LiH₃⁵⁺ as a triangle with a tail: a lower bound from the local energy, built term by term

An electron moves around these fixed nuclei, with positions (x, y, z) in bohr:
  1: charge 3 at (0.02, 0, 0)
  2: charge 1 at (−0.85, 0.5, 0)
  3: charge 1 at (−0.85, −0.5, 0)
  4: charge 1 at (1.04, 0, 0)
E is the ground-state energy. In atomic units, without the constant repulsion between the nuclei, H = −∇²/2 + V, where V is the sum over the nuclei of −(charge)/(distance from the nucleus). Write Δ for ∇².
A variational calculation with many Gaussians gives E ≈ −7.486 (computed). The task is to prove a lower bound without a basis set.

Terms that are alike share a coefficient, and are written as sums:
  Σ is over all the nuclei
  Σ_A is over nucleus 1
  Σ_B is over nuclei 2 and 3
  Σ_C is over nucleus 4
  Σ_K is over the pairs (1, 2) and (1, 3), 1.0 apart
  Σ_L is over the pair (1, 4), 1.0 apart
  Σ_M is over the pair (2, 3), 1.0 apart
  Σ_T is over the triple (1, 2, 3)
Inside a sum, a, b and d are the electron's distances from the first, second and third nucleus. So |∇a| = 1 and Δa = 2/a, and c = ∇a·∇b is the cosine of the angle between the directions to the two nuclei. Also r² = x² + y² + z².

The local energy of φ = exp(−S) is
  W = Hφ/φ = V + ΔS/2 − |∇S|²/2.
For any state ψ, integration by parts gives ⟨ψ|H − W|ψ⟩ = ∫|∇ψ − ψ∇φ/φ|²/2 ≥ 0, so E ≥ inf W (Barta's inequality). Here S must be finite inside the region. It may have cusps, but no kink across a surface, which would add a delta function to W. W is concave in the coefficients of S, so optimizing them is a convex problem with one constraint for each configuration, and only a few constraints are active. Adding a multiple of f to S changes W at the rate Δf/2 − ∇S·∇f. It can raise the best bound by at most its coefficient times the sum of these rates, weighted by the active constraints' Lagrange multipliers. Limits are for ε → 0⁺. Where W diverges, the constraint is that its leading coefficient is not negative, and the rates are those of that coefficient. The rates use the printed coefficients. Multipliers and optimized values are only computed. The multipliers add up to 1, apart from those where W diverges, and negligible ones are left out. “Proved” means that W ≥ the bound was verified for all configurations by interval arithmetic on boxes, with 1/r as a coordinate far away, and with each pole bounded through its coefficient. Proved bounds are rounded down, and the gaps and their percentages come from the bounds and E as printed.

Start with S = α Σ_A(a) + β Σ_B(a) + γ Σ_C(a), a product of orbitals on all the nuclei. W's poles at the nuclei must not be negative, so α ≥ 3, β ≥ 1 and γ ≥ 1. But far away all the ∇a are parallel, so |∇S|² tends to at least 36, and the best bound is only −18. S needs each cusp only near its own nucleus.

Each new term comes from a scan of simple ones, with additive constants sized from the variational calculation. Every candidate in turn is added, with all the coefficients roughly optimized, and one is picked by how close its bound comes to the computed E, with a penalty for a long formula. The other candidates shown are sampled afterwards, favouring those that gain, but leaving out any that beat it or nearly tie. Pairs of the candidates shown are tried too, though some may be skipped. A pair is kept only if it looks clearly better than those tried that include the term picked and have no tiny coefficient. The search also tries dropping a term that it added earlier, or changing any additive constant in it. These tries are reported only when they are adopted.

Round 1. About 270 candidates are tried for a term δf, including these:
  f = ln(30 Σ_A(exp(−1.5a)) + Σ_B(exp(−1.5a)) + Σ_C(exp(−1.5a))).
  f = Σ_T(1/(a + b + d)).
  f = Σ_T(ln(a² + b² + d²)).
  f = ln(Σ_A(exp(−3a)) + 0.5 Σ_B(exp(−3a)) + Σ_C(exp(−3a))).
  f = Σ_K(1/(0.5 + ab)), Δf = Σ_K(−2a/(b(0.5 + ab)²) − 2b/(a(0.5 + ab)²) − 2c/(0.5 + ab)² + 2a²/(0.5 + ab)³ + 2b²/(0.5 + ab)³ + 4abc/(0.5 + ab)³).
  f = Σ_K(1/(a² + b²)), Δf = Σ_K(−12/(a² + b²)² + 8a²/(a² + b²)³ + 8b²/(a² + b²)³ + 16abc/(a² + b²)³).
  f = x/(0.05 + r²)², Δf = 24r²x/(0.05 + r²)⁴ − 20x/(0.05 + r²)³.
With all the coefficients optimized again:
  f | best δ | bound
  ln(30 Σ_A(exp(−1.5a)) + Σ_B(exp(−1.5a)) + Σ_C(exp(−1.5a))) | −5.0 | −7.58
  Σ_T(1/(a + b + d)) | −0.66 | −15.82
  Σ_T(ln(a² + b² + d²)) | no gain (meaning under about 1% of what is left to gain)
  ln(Σ_A(exp(−3a)) + 0.5 Σ_B(exp(−3a)) + Σ_C(exp(−3a))) | −0.40 | −7.78
  Σ_K(1/(0.5 + ab)) | −0.42 | −9.63
  Σ_K(1/(a² + b²)) | no gain
  x/(0.05 + r²)² | no gain
Keep ln(30 Σ_A(exp(−1.5a)) + Σ_B(exp(−1.5a)) + Σ_C(exp(−1.5a))), so that S = α Σ_A(a) + β Σ_B(a) + γ Σ_C(a) + δ ln(30 Σ_A(exp(−1.5a)) + Σ_B(exp(−1.5a)) + Σ_C(exp(−1.5a))).
With δ = −5, γ = 0.1, β = 0.09 and α = −4.33, E ≥ −7.583 is proved, which leaves a gap of 0.097 to the computed E.

Round 2. About 270 candidates are tried for a term ηf, including these:
  f = x²/(0.2 + r²), Δf = 2/(0.2 + r²) − 14x²/(0.2 + r²)² + 8r²x²/(0.2 + r²)³.
  f = ln(0.5 + r²), Δf = 6/(0.5 + r²) − 4r²/(0.5 + r²)².
  f = Σ_K(ab/(a + b)), Δf = Σ_K(2a/(b(a + b)) + 2b/(a(a + b)) + 2c/(a + b) − 2a(2 + c)/(a + b)² − 2b(2 + c)/(a + b)² + 4ab(1 + c)/(a + b)³).
  f = ln(Σ_A(exp(−1.5a)) + 0.2 Σ_B(exp(−1.5a)) + Σ_C(exp(−1.5a))).
  f = 1/Σ(a), for which, with m for the sum, ∇m = Σ((1)∇a), Δm = Σ(2/a) and Δf = 2|∇m|²/m³ − Δm/m².
  f = Σ_A(ln(0.5 + a²)), Δf = Σ_A(6/(0.5 + a²) − 4a²/(0.5 + a²)²).
  f = Σ_K((a − b)²/(a + b)²), Δf = Σ_K(4(a − b)/(a(a + b)²) − 4(a − b)/(b(a + b)²) + 4(1 − c)/(a + b)² − 4(a − b)²/(a(a + b)³) − 4(a − b)²/(b(a + b)³) + 12(1 + c)(a − b)²/(a + b)⁴).
With all the coefficients optimized again:
  f | best η | bound
  x²/(0.2 + r²) | 0.0054 | −7.572
  ln(0.5 + r²) | 0.017 | −7.573
  Σ_K(ab/(a + b)) | −0.014 | −7.577
  ln(Σ_A(exp(−1.5a)) + 0.2 Σ_B(exp(−1.5a)) + Σ_C(exp(−1.5a))) | 0.16 | −7.552
  1/Σ(a) | 0.70 | −7.531
  Σ_A(ln(0.5 + a²)) | 0.020 | −7.572
  Σ_K((a − b)²/(a + b)²) | 0.0032 | −7.576
Keep 1/Σ(a), so that S = α Σ_A(a) + β Σ_B(a) + γ Σ_C(a) + δ ln(30 Σ_A(exp(−1.5a)) + Σ_B(exp(−1.5a)) + Σ_C(exp(−1.5a))) + η/Σ(a).
With η = 0.7, δ = −5.2, γ = 0.135, β = 0.1414 and α = −4.55, E ≥ −7.533 is proved, which leaves a gap of 0.047.
At the optimum, the active constraints are:
  (1) (0.089, 0, 0.239), 0.25 from nucleus 1: multiplier 0.63
  (2) (−0.52, 0, 0), 0.54 from nucleus 1: multiplier 0.21
  (3) (−0.9, 1.03, 0), 0.53 from nucleus 2: multiplier 0.16

Round 3. About 270 candidates are tried for a term ζf, including these:
  f = x/√(0.05 + r²), Δf = 3r²x/((0.05 + r²)²√(0.05 + r²)) − 5x/((0.05 + r²)√(0.05 + r²)).
  f = Σ_M(ln(a + b)), Δf = Σ_M(2/(a(a + b)) + 2/(b(a + b)) − 2(1 + c)/(a + b)²).
  f = x/√(0.5 + r²), Δf = 3r²x/((0.5 + r²)²√(0.5 + r²)) − 5x/((0.5 + r²)√(0.5 + r²)).
  f = Σ_C(1/(0.2 + a²)), Δf = Σ_C(8a²/(0.2 + a²)³ − 6/(0.2 + a²)²).
  f = Σ_B(ln(0.1 + a)), Δf = Σ_B(2/(a(0.1 + a)) − 1/(0.1 + a)²).
  f = Σ_T(ln(a² + b² + d²)).
  f = x/(0.5 + r²), Δf = 8r²x/(0.5 + r²)³ − 10x/(0.5 + r²)².
With all the coefficients optimized again:
  f | rates at (1), (2), (3) | weighted sum | best ζ | bound
  x/√(0.05 + r²) | −4.7, 4.2, 0.044 | −2.1 | −0.0046 | −7.522
  Σ_M(ln(a + b)) | −0.819, 4.64, −2.18 | 0.11 | 0.023 | −7.530
  x/√(0.5 + r²) | −1.6, 3.4, 0.31 | −0.24 | −0.069 | −7.517
  Σ_C(1/(0.2 + a²)) | −0.035, 1.2, 0.53 | 0.31 | 0.0099 | −7.528
  Σ_B(ln(0.1 + a)) | −1.6, 6.6, −4.8 | −0.39 | −0.0093 | −7.527
  Σ_T(ln(a² + b² + d²)) | −0.98, 9.5, −3.8 | 0.77 | 0.020 | −7.518
  x/(0.5 + r²) | −2.5, 4.1, −0.44 | −0.78 | −0.024 | −7.519
Keep x/√(0.5 + r²), so that S = α Σ_A(a) + β Σ_B(a) + γ Σ_C(a) + δ ln(30 Σ_A(exp(−1.5a)) + Σ_B(exp(−1.5a)) + Σ_C(exp(−1.5a))) + η/Σ(a) + ζx/√(0.5 + r²).
With ζ = −0.07, η = 0.64, δ = −4.97, γ = 0.075, β = 0.1644 and α = −4.22, E ≥ −7.518 is proved, which leaves a gap of 0.032.
At the optimum, the active constraints are:
  (1) (0.027, 0, 0.322), 0.32 from nucleus 1: multiplier 0.41
  (2) (−0.43, 0, 0), 0.45 from nucleus 1: multiplier 0.21
  (3) (0.4, 0, 0.47), 0.60 from nucleus 1: multiplier 0.21
  (4) (−0.89, 0.9, 0), 0.40 from nucleus 2: multiplier 0.1
  (5) (0.1, 0, 0), 0.080 from nucleus 1: multiplier 0.07

Round 4. About 260 candidates are tried for a term κf, including these:
  f = Σ_M(ln(a + b)).
  f = Σ_M(ab/(a + b)), Δf = Σ_M(2a/(b(a + b)) + 2b/(a(a + b)) + 2c/(a + b) − 2a(2 + c)/(a + b)² − 2b(2 + c)/(a + b)² + 4ab(1 + c)/(a + b)³).
  f = Σ_T(ln(a² + b² + d²)).
  f = Σ_L(ln(a + b)), Δf = Σ_L(2/(a(a + b)) + 2/(b(a + b)) − 2(1 + c)/(a + b)²).
With all the coefficients optimized again:
  f | rates at (1), (2), (3), (4), (5) | weighted sum | best κ | bound
  Σ_M(ln(a + b)) | −0.49, 4.4, −1.5, −2.1, −2.0 | 0.058 | no gain
  Σ_M(ab/(a + b)) | −0.18, 1.1, −0.95, −0.57, −1.0 | −0.17 | −0.085 | −7.508
  Σ_T(ln(a² + b² + d²)) | −0.47, 10, −3.1, −3.7, −2.9 | 0.68 | 0.031 | −7.502
  Σ_L(ln(a + b)) | −0.526, −1.68, −0.625, −1.57, 13.3 | 0.074 | no gain
Keep Σ_T(ln(a² + b² + d²)), so that S = α Σ_A(a) + β Σ_B(a) + γ Σ_C(a) + δ ln(30 Σ_A(exp(−1.5a)) + Σ_B(exp(−1.5a)) + Σ_C(exp(−1.5a))) + η/Σ(a) + ζx/√(0.5 + r²) + κ Σ_T(ln(a² + b² + d²)).
With κ = 0.03, ζ = −0.05, η = 0.99, δ = −5.23, γ = 0.086, β = 0.1342 and α = −4.559, E ≥ −7.503 is proved, which leaves a gap of 0.017.
At the optimum, the active constraints are:
  (1) (0, 0.007, 0.257), 0.26 from nucleus 1: multiplier 0.52
  (2) (−0.84, 0.98, 0), 0.48 from nucleus 2: multiplier 0.18
  (3) (0.39, 0, 0), 0.37 from nucleus 1: multiplier 0.13
  (4) (−0.17, 0.23, 0), 0.30 from nucleus 1: multiplier 0.13
  (5) (−0.55, 0.32, 0), 0.35 from nucleus 2: multiplier 0.04

Round 5. About 260 candidates are tried for a term νf, including these:
  f = Σ_K(a/(0.5 + b)), Δf = Σ_K(2/(a(0.5 + b)) − 2a/(b(0.5 + b)²) − 2c/(0.5 + b)² + 2a/(0.5 + b)³).
  f = 1/(0.5 + r²), Δf = 8r²/(0.5 + r²)³ − 6/(0.5 + r²)².
  f = Σ_K(ln(a² + b²)), Δf = Σ_K(12/(a² + b²) − 4a²/(a² + b²)² − 4b²/(a² + b²)² − 8abc/(a² + b²)²).
  f = Σ_L(ab/(0.1 + a + b)), Δf = Σ_L(2a/(b(0.1 + a + b)) + 2b/(a(0.1 + a + b)) + 2c/(0.1 + a + b) − 2a(2 + c)/(0.1 + a + b)² − 2b(2 + c)/(0.1 + a + b)² + 4ab(1 + c)/(0.1 + a + b)³).
  f = x²y²/(0.05 + r²)³, Δf = 2x²/(0.05 + r²)³ + 2y²/(0.05 + r²)³ − 66x²y²/(0.05 + r²)⁴ + 48r²x²y²/(0.05 + r²)⁵.
Two more from the sample are left out, because their weighted sums of rates are unreliable.
With all the coefficients optimized again:
  f | rates at (1), (2), (3), (4), (5) | weighted sum | best ν | bound
  Σ_K(a/(0.5 + b)) | 1.0, −1.4, −0.28, 0.71, −3.7 | 0.18 | 0.014 | −7.5001
  1/(0.5 + r²) | −3.0, 1.8, 0.59, −2.4, 2.1 | −1.4 | −0.0029 | −7.4986
  Σ_K(ln(a² + b²)) | 1.6, −8.0, −6.8, 12, 7.5 | 0.37 | no gain
  Σ_L(ab/(0.1 + a + b)) | 0.12, −1.3, −0.37, 0.0085, −0.59 | −0.24 | −0.026 | −7.4977
  x²y²/(0.05 + r²)³ | 0.031, 0.23, 18, −58, −2.7 | −5.3 | no gain
Keep Σ_L(ab/(0.1 + a + b)), so that S = α Σ_A(a) + β Σ_B(a) + γ Σ_C(a) + δ ln(30 Σ_A(exp(−1.5a)) + Σ_B(exp(−1.5a)) + Σ_C(exp(−1.5a))) + η/Σ(a) + ζx/√(0.5 + r²) + κ Σ_T(ln(a² + b² + d²)) + ν Σ_L(ab/(0.1 + a + b)).
With ν = −0.026, κ = 0.03, ζ = −0.05, η = 0.96, δ = −5.25, γ = 0.0853, β = 0.1318 and α = −4.576, E ≥ −7.4982 is proved, which leaves a gap of 0.012.

So far, S = −4.576 Σ_A(a) + 0.1318 Σ_B(a) + 0.0853 Σ_C(a) − 5.25 ln(30 Σ_A(exp(−1.5a)) + Σ_B(exp(−1.5a)) + Σ_C(exp(−1.5a))) + 0.96/Σ(a) − 0.05x/√(0.5 + r²) + 0.03 Σ_T(ln(a² + b² + d²)) − 0.026 Σ_L(ab/(0.1 + a + b))
gives E ≥ −7.4982. The gap is 0.16% of the binding energy, −E.

The search went further. Those steps are left out, as each gained little or was not proved, but they did lead to a better bound. The best one proved is E ≥ −7.4973, which leaves a gap of 0.011, and comes from
  S = −4.6 Σ_A(a) + 0.1321 Σ_B(a) + 0.084 Σ_C(a) − 5.27 ln(30 Σ_A(exp(−1.5a)) + Σ_B(exp(−1.5a)) + Σ_C(exp(−1.5a))) + 0.97/Σ(a) − 0.047x/√(0.5 + r²) + 0.029 Σ_T(ln(a² + b² + d²)) − 0.027 Σ_L(ab/(0.1 + a + b)) + 0.002 Σ_L(ln(0.5 + (a − b)²)).